Three proposed lower bounds for three attracting masses, 1, 1 and 1

In the 3D continuum (ħ = 1), three particles with masses 1, 1 and 1 have
H = p₁²/2 + p₂²/2 + p₃²/2 − 1/r₁₂ − 5/r₁₃ − 3/r₂₃.
E is the bottom of the spectrum at zero total momentum, with no exchange symmetry imposed.
Test these claims.
(a) Replace each −g/r by its tangent in r², −3g/(2d) + gr²/(2d³), with g/d³ = 2mᵢmⱼ. All six modes then have frequency √6, so E ≥ 3√6 − 1.5·(2^(1/3) + 50^(1/3) + 18^(1/3)).
(b) E is concave in the inverse masses and couplings, so they may be replaced by their means, 1 and 3. Hall and Post's bound then gives E ≥ −(9/8)·3²/1.
(c) With reduced masses 1/2, 1/2 and 1/2, no pair can lie below its own ground state, so E ≥ −1/4 − 25/4 − 9/4.

Final and intermediate bounds are rounded outwards (lower ones down, upper ones up) unless marked otherwise, with their coefficients rounded in the safe direction. The gap comes from the printed bounds.

1. A trial state. Any state's mean energy bounds E from above. Put r₁₂ = x + y, r₁₃ = x + z, r₂₃ = y + z, with volume r₁₂r₁₃r₂₃ dx dy dz. For the weight exp(−αx − βy − γz), let Π = αβγ. In units of 1/Π³, the overlap (the integral of 1) is 2(α + β + γ)(αβ + αγ + βγ) − 4Π, and the integral of 1/r₁₂ is 2α²β² + (α + β + γ)Π. By parts, ψ = e^(−F) has ⟨p²⟩ = ⟨∇²F⟩/2. Take ψ = exp(−r₁₂ − 5r₁₃/2 − 3r₂₃/2).
ψ² has (α, β, γ) = (7, 5, 8), Π = 280 and overlap 2·20·131 − 4·280 = 4120. 1/r₁₂ gives 2·35² + 5600 = 8050, 1/r₁₃ gives 2·56² + 5600 = 11872 and 1/r₂₃ gives 2·40² + 5600 = 8800.
Then p₁² gives 8050 + (5/2)·11872 = 37730, p₂² gives 8050 + (3/2)·8800 = 21250 and p₃² gives (5/2)·11872 + (3/2)·8800 = 42880. The kinetic energy is (1/2)·37730 + (1/2)·21250 + (1/2)·42880 = 50930 and the net attraction is 8050 + 5·11872 + 3·8800 = 93810.
Multiplying the exponents by λ gives ⟨H⟩ ≤ 12.362λ² − 22.769λ. At λ ≈ 0.9209, E ≤ −22.769²/(4·12.362) ≤ −10.48.

2. A bound that holds. Each of these momenta is conjugate to its pair's separation, and is squared using p₁ + p₂ + p₃ = 0:
k₁₂ = p₁/3 − 2p₂/3, k₁₂² = p₁²/3 + 2p₂²/3 − 2p₃²/9
k₁₃ = 0.6p₁ − 0.4p₃, k₁₃² = 0.6p₁² − 0.24p₂² + 0.4p₃²
k₂₃ = 3p₂/4 − p₃/4, k₂₃² = −3p₁²/16 + 3p₂²/4 + p₃²/4
The kinetic energy is at least k₁₂²/4 + 25k₁₃²/27 + 20k₂₃²/27, term by term:
p₁²: (1/3)(1/4) + 0.6·(25/27) − (3/16)(20/27) = 1/2
p₂²: (2/3)(1/4) − 0.24·(25/27) + (3/4)(20/27) = 1/2
p₃²: −(2/9)(1/4) + 0.4·(25/27) + (1/4)(20/27) = 1/2
As ak² − g/r ≥ −g²/(4a), E ≥ −(1/(1/4) + 25/(25/27) + 9/(20/27))/4 ≥ −10.79.

3. The claims.
(a) comes to −4.00 (rounded down), and is false: the trial state lies at least 6.48 below it. −1/r is concave in r², so its tangents lie above it, and the number is an upper bound.
(b) comes to −10.13 (rounded down), and is false: the trial state lies at least 0.35 below it. Concavity runs the other way: the symmetric system is the mean of the six relabellings of this one, so its energy is at least E.
(c) comes to −8.75, and is false: the trial state lies at least 1.73 below it. At zero total momentum the pairs' kinetic energies add up to the total only with the weights (mᵢ + mⱼ)/3, which are 2/3, 2/3 and 2/3.

Result: −10.79 ≤ E ≤ −10.48. The gap is 3.0% of the trial state's total binding, 10.48.